A strict-correlation bound on the ground state of three electrons hopping on 6 sites of a square lattice

A finite lattice model has three spin-½ electrons, at most two per site. The sites are A (0,0), B (1,0), C (2,0), D (0,1), E (1,1), F (0,2):

  A B C
  D E
  F

The Coulomb pair energy 100/r is rounded to w = 100, 71, 50, 45, 35 at squared distances r² = 1, 2, 4, 5, 8. A pair on one site has w = 150. A uniform field, adding 30 per unit of the first coordinate, gives the rounded site energies v = A 0, B 30, C 60, D 0, E 30, F 0. With n_i counting the particles on site i, the Hamiltonian is Ĥ = T + Σ v_i n_i + W, where W is the total repulsion and T hops with amplitude −t = −15 along the bonds AB, AD, BC, BE, DE, DF. E₀ is its lowest eigenvalue.

Bounds are rounded outwards (lower ones down, upper ones up). Gaps come from the printed numbers.

The pair energies are
    A   B   C   D   E   F
A 150 100  50 100  71  50
B     150 100  71 100  45
C         150  45  71  35
D             150 100 100
E                 150  71
F                     150

Upper bounds. Without hopping, the best configuration (list of occupied sites) is ACF, with repulsion 50 + 50 + 35 = 135 and site energy 60, so E₀ ≤ 195. A trial vector from diagonalizing 90 states of least |S_z| gives E₀ ≤ 172.04, with ⟨n⟩ = A 0.84, B 0.35, C 0.56, D 0.19, E 0.09, F 0.95 (rounding makes them total 2.98). Gaps are relative to the 22.96 that hopping gains.

Lower bounds. For any potential u, Ĥ = (T + Σ (v_i + u_i) n_i) + (W − Σ u_i n_i). The first part describes free fermions, and is at least the sum of its lowest filled levels, which are rounded down here. The second is classical, and is at least its minimum over the 50 configurations.
1. Take u = 0. The filled levels sum to −2·25.66 − 3.79 = −55.11. The classical minimum is 135, at ACF. So E₀ ≥ 79.89 (gap 401%).
2. Take u = −v, which leaves bare hopping. The filled levels sum to −2·33.55 − 15.00 = −82.10. The classical minimum is 135 + 60 = 195, at ACF. So E₀ ≥ 112.90 (gap 258%).
3. Take the mean field of the trial occupations, Σ_{j≠i} w_ij ⟨n_j⟩ + 75⟨n_i⟩, rounded and shifted: u = (32, 64, 0, 85, 61, 7). The filled levels sum to 2·3.75 + 24.61 = 32.11. The classical minimum is 292 − 234 = 58, at BDD. So E₀ ≥ 90.11 (gap 357%).
4. Maximize over u, which is Kohn–Sham theory with the strictly correlated functional, and round: u = (64, 57, 0, 88, 57, 54). The filled levels sum to 2·41.75 + 50.56 = 134.06. The classical minimum is 135 − 118 = 17, at ACF (tied with AEF and BDF). So E₀ ≥ 151.06 (gap 91%).

Before u is rounded, mixtures of the free ground states and of the classical minima share one density, A 0.62, B 0.38, C 0.48, D 0.38, E 0.14, F 1.00 (uncertified). The determinant of the filled levels is itself a trial state, with energy at most 197.6, which is worse than not hopping at all. The gap of 20.98 has two sources: the trial vector lies 11.46 above step 4's sum of levels and 9.52 above its classical minimum. Eight of the vector's likeliest configurations are
configuration | repulsion W | Σu | W − Σu above its minimum | probability
ACF | 50 + 50 + 35 = 135 | 118 | 0 | 0.440
ABF | 100 + 50 + 45 = 195 | 175 | 3 | 0.216
AEF | 71 + 50 + 71 = 192 | 175 | 0 | 0.063
CDF | 45 + 35 + 100 = 180 | 142 | 21 | 0.057
BDF | 71 + 45 + 100 = 216 | 199 | 0 | 0.052
AAF | 150 + 50 + 50 = 250 | 182 | 51 | 0.029
ACD | 50 + 100 + 45 = 195 | 152 | 26 | 0.027
ADF | 100 + 50 + 100 = 250 | 206 | 27 | 0.023

Changing the hopping, with u optimized anew and each gap relative to that hopping's gain:
t | E₀ ≥, with u = 0 | E₀ ≥, best u | E₀ ≤ | gap
2 | 129.0 | 193.936 | 194.657 | 210%
5 | 119.2 | 188.58 | 192.81 | 193%
15 | 79.8 | 151.06 | 172.04 | 91%
20 | 57.3 | 128.02 | 153.47 | 61%
50 | −94.5 | −19.51 | 11.01 | 17%
200 | −907.1 | −821.13 | −793.69 | 2.8%